A correlation in the Ashkin–Teller model on the medial martini lattice

The infinite medial martini lattice has sites A to F in each cell (x,y). The bonds are A–B, A–C, A–E(1,−1), A–F(0,−1), B–C, B–D, B–E, C–D, C–F, D–E, D–F, E–F(−1,0) and their translates, where a bare letter means cell 0. Each site has an arrow at 0, 1, 2 or 3 right angles. δᵢⱼ is 1 for parallel arrows, oᵢⱼ is 1 for opposite ones, and both are otherwise 0. The Boltzmann weight has a factor (3/5)^δᵢⱼ · (3/2)^oᵢⱼ for each bond. Bound ⟨δᵢⱼ⟩ on sites A and B, averaged over the lattice's symmetries, in any periodic Gibbs state.

Bounds are rounded outwards (lower ones down, upper ones up), and the gaps between them come from the printed numbers.

Averaging over lattice symmetries and rotations and reflections of all the spins together keeps a state Gibbs. In a Gibbs state any finite set of free sites has Boltzmann probabilities given its boundary (the Dobrushin–Lanford–Ruelle equations), but the boundary's distribution is unknown. So any quantity's average lies between its least and greatest conditional mean, and terms that average to zero by symmetry may be added to it first. The tables give these conditional means, with one boundary state for each distinct row of means, and in each ⟨X⟩ is the wanted average.

Let site 0 = B be free, with the boundary 1 = A, 2 = C, 3 = D, 4 = E. Take X = (δ₀₁ + δ₀₄)/2, Y = (o₀₁ + o₀₄)/2, V = (o₁₂ + o₃₄)/2 and W = (δ₁₂ + δ₃₄)/2. By symmetry ⟨Y⟩ = ⟨V⟩ and ⟨X⟩ = ⟨W⟩.
boundary | odds 0:1:2:3 | X | Y | V | W | X + (1/10)(Y − V) − (1/12)(X − W) | X + (2/29)(Y − V) − (1/35)(X − W)
0000 | 1296:10000:50625:10000 | 0.018 | 0.704 | 0 | 1 | 0.170 | 0.095
0001 | 72:200:1125:500 | 0.0717 | 0.4283 | 0 | 1/2 | 0.150 | 0.113
0002 | 324:1000:2025:1000 | 0.270 | 0.270 | 1/2 | 1/2 | 0.266 | 0.261
0010 | 72:200:1125:500 | 72/1897 | 0.593 | 0 | 1/2 | 0.136 | 0.092
0011 | 4:4:25:25 | 2/29 | 25/58 | 0 | 1 | 0.190 | 0.125
0012 | 18:20:45:50 | 9/38 | 9/38 | 0 | 1/2 | 0.282 | 0.261
0013 | 4:10:25:10 | 1/7 | 5/14 | 1/2 | 1/2 | 0.158 | 0.143
0020 | 324:1000:2025:1000 | 0.0745 | 0.4656 | 1/2 | 1/2 | 0.107 | 0.084
0021 | 18:20:45:50 | 1/7 | 5/14 | 0 | 1/2 | 0.208 | 0.178
0022 | 81:100:81:100 | 81/362 | 81/362 | 0 | 1 | 0.311 | 0.2614
0101 | 4:4:25:25 | 2/29 | 25/58 | 0 | 0 | 37/348 | 0.097
0102 | 18:20:45:50 | 9/38 | 9/38 | 1/2 | 0 | 0.191 | 0.212
0103 | 4:10:25:10 | 1/7 | 5/14 | 0 | 0 | 0.167 | 0.163
0112 | 10:4:10:25 | 10/49 | 10/49 | 0 | 0 | 0.207 | 0.212
0113 | 20:18:50:45 | 65/266 | 34/133 | 1/2 | 0 | 0.200 | 0.221
0120 | 18:20:45:50 | 18/133 | 45/133 | 1/2 | 0 | 0.108 | 0.120
0123 | 1:1:1:1 | 1/4 | 1/4 | 0 | 0 | 0.254 | 0.260
0130 | 4:10:25:10 | 4/49 | 25/49 | 0 | 0 | 0.126 | 0.114
0131 | 20:18:50:45 | 1/7 | 5/14 | 1/2 | 0 | 0.117 | 0.129
0202 | 81:100:81:100 | 81/362 | 81/362 | 1 | 0 | 0.127 | 0.164
0213 | 1:1:1:1 | 1/4 | 1/4 | 1 | 0 | 0.154 | 0.191
X + (1/10)(Y − V) − (1/12)(X − W) is least at 0101, so ⟨X⟩ ≥ 37/348. X + (2/29)(Y − V) − (1/35)(X − W) is greatest at 0022, so ⟨X⟩ ≤ 0.2614.

Let sites 0 = B and 1 = C be free, with the boundary 2 = A, 3 = D, 4 = E, 5 = F. Take X = (δ₀₂ + δ₁₂)/2, Y = (o₀₅ + o₁₄)/2, V = o₂₃ and W = (δ₀₄ + δ₁₅)/2. By symmetry ⟨Y⟩ = ⟨V⟩ and ⟨X⟩ = ⟨W⟩.
boundary | X | Y | V | W | X + (2/25)(Y − V) + (1/6)(X − W) | X − (1/2)(X − W)
0000 | 0.05626 | 0.53155 | 0 | 0.05626 | 0.09878 | 0.056
0001 | 0.078 | 0.292 | 0 | 0.095 | 0.099 | 0.087
0002 | 0.114 | 0.161 | 0 | 0.161 | 0.119 | 0.138
0011 | 0.0986 | 0.3184 | 0 | 0.1508 | 0.115 | 0.125
0012 | 0.128 | 0.165 | 0 | 0.215 | 0.127 | 0.172
0013 | 0.095 | 0.123 | 0 | 0.123 | 0.100 | 0.109
0022 | 0.1543 | 0.1543 | 0 | 0.3212 | 0.139 | 0.2378
0100 | 0.0986 | 0.4322 | 0 | 0.0986 | 0.133 | 0.099
0101 | 0.1248 | 0.2823 | 0 | 0.0886 | 0.153 | 0.107
0102 | 0.1776 | 0.1362 | 0 | 0.1362 | 0.195 | 0.157
0103 | 0.138 | 0.232 | 0 | 0.154 | 0.154 | 0.146
0111 | 0.151 | 0.432 | 0 | 0.099 | 0.194 | 0.125
0112 | 0.196 | 0.232 | 0 | 0.154 | 0.222 | 0.175
0113 | 0.1565 | 0.1362 | 0 | 0.1362 | 0.171 | 0.146
0122 | 133/564 | 133/564 | 0 | 133/564 | 0.255 | 0.236
0123 | 0.204 | 133/866 | 0 | 90/433 | 0.216 | 0.206
0133 | 49/282 | 133/564 | 0 | 133/564 | 0.182 | 0.205
0200 | 0.154 | 0.321 | 1 | 0.154 | 0.100 | 0.154
0201 | 0.195 | 0.220 | 1 | 0.146 | 0.141 | 0.171
0202 | 0.2476 | 0.1237 | 1 | 0.1237 | 0.198 | 0.186
0211 | 133/564 | 50/141 | 1 | 49/282 | 0.195 | 0.205
0212 | 0.278 | 0.220 | 1 | 0.146 | 0.238 | 0.212
0213 | 133/591 | 80/591 | 1 | 80/591 | 0.171 | 0.180
0222 | 0.3212 | 0.3212 | 1 | 0.1543 | 0.295 | 0.2378
X + (2/25)(Y − V) + (1/6)(X − W) is least at 0000, so ⟨X⟩ ≥ 0.0987. X − (1/2)(X − W) is greatest at 0022 and 0222, so ⟨X⟩ ≤ 0.2378.

Let sites 0 = B, 1 = C and 2 = D be free, with the boundary 3 = A, 4 = E, 5 = F. Take X = (δ₀₃ + δ₀₄ + δ₁₃ + δ₁₅ + δ₂₄ + δ₂₅)/6.
boundary | X
000 | 0.11597
001 | 0.149
002 | 0.1840
012 | 0.173
X is least at 000, so ⟨X⟩ ≥ 0.1159. X is greatest at 002, so ⟨X⟩ ≤ 0.1840.

Using every such identity gives a linear program for the boundary states' probabilities. Each row below adds one set of free sites, which replaces any that it contains. Gaps are relative to |⟨δᵢⱼ⟩ − 1/4|, the distance from random states, which is 0.0888 at the last row's midpoint.
region added | unknowns | ⟨δᵢⱼ⟩ ≥ | ⟨δᵢⱼ⟩ ≤ | gap | time
each single site | 48 | 0.118 | 0.238 | 135% | 0.02 s
B, C | 48 | 0.121 | 0.232 | 125% | 0.01 s
A, B | 160 | 0.153 | 0.170 | 19% | 0.04 s
E(1,−1), A | 236 | 0.153 | 0.170 | 19% | 0.08 s
B, C, D | 216 | 0.153 | 0.170 | 19% | 0.07 s
A, B, C | 156 | 0.153 | 0.170 | 19% | 0.06 s
A, B, C, D | 100 | 0.154 | 0.170 | 18% | 0.05 s
A, B, C, D, E | 152 | 0.1584 | 0.1641 | 6.4% | 0.7 s

In row 7, the range is [0.141, 0.178] from one region and its own symmetries alone, the same with identities between single sites and [0.153, 0.170] with those between pairs. The largest shifts, in total variation, that each neighbour alone can cause in a site's distribution sum to as much as 4×51/196 ≈ 1.04, so Dobrushin's criterion does not apply. With the weight (3/5)^(δᵢⱼ) changed to w^(δᵢⱼ), row 7 gives [0.078, 0.093] at w = 1/4, [0.113, 0.129] at w = 2/5, [0.182, 0.196] at w = 3/4 and [0.198, 0.211] at w = 5/6.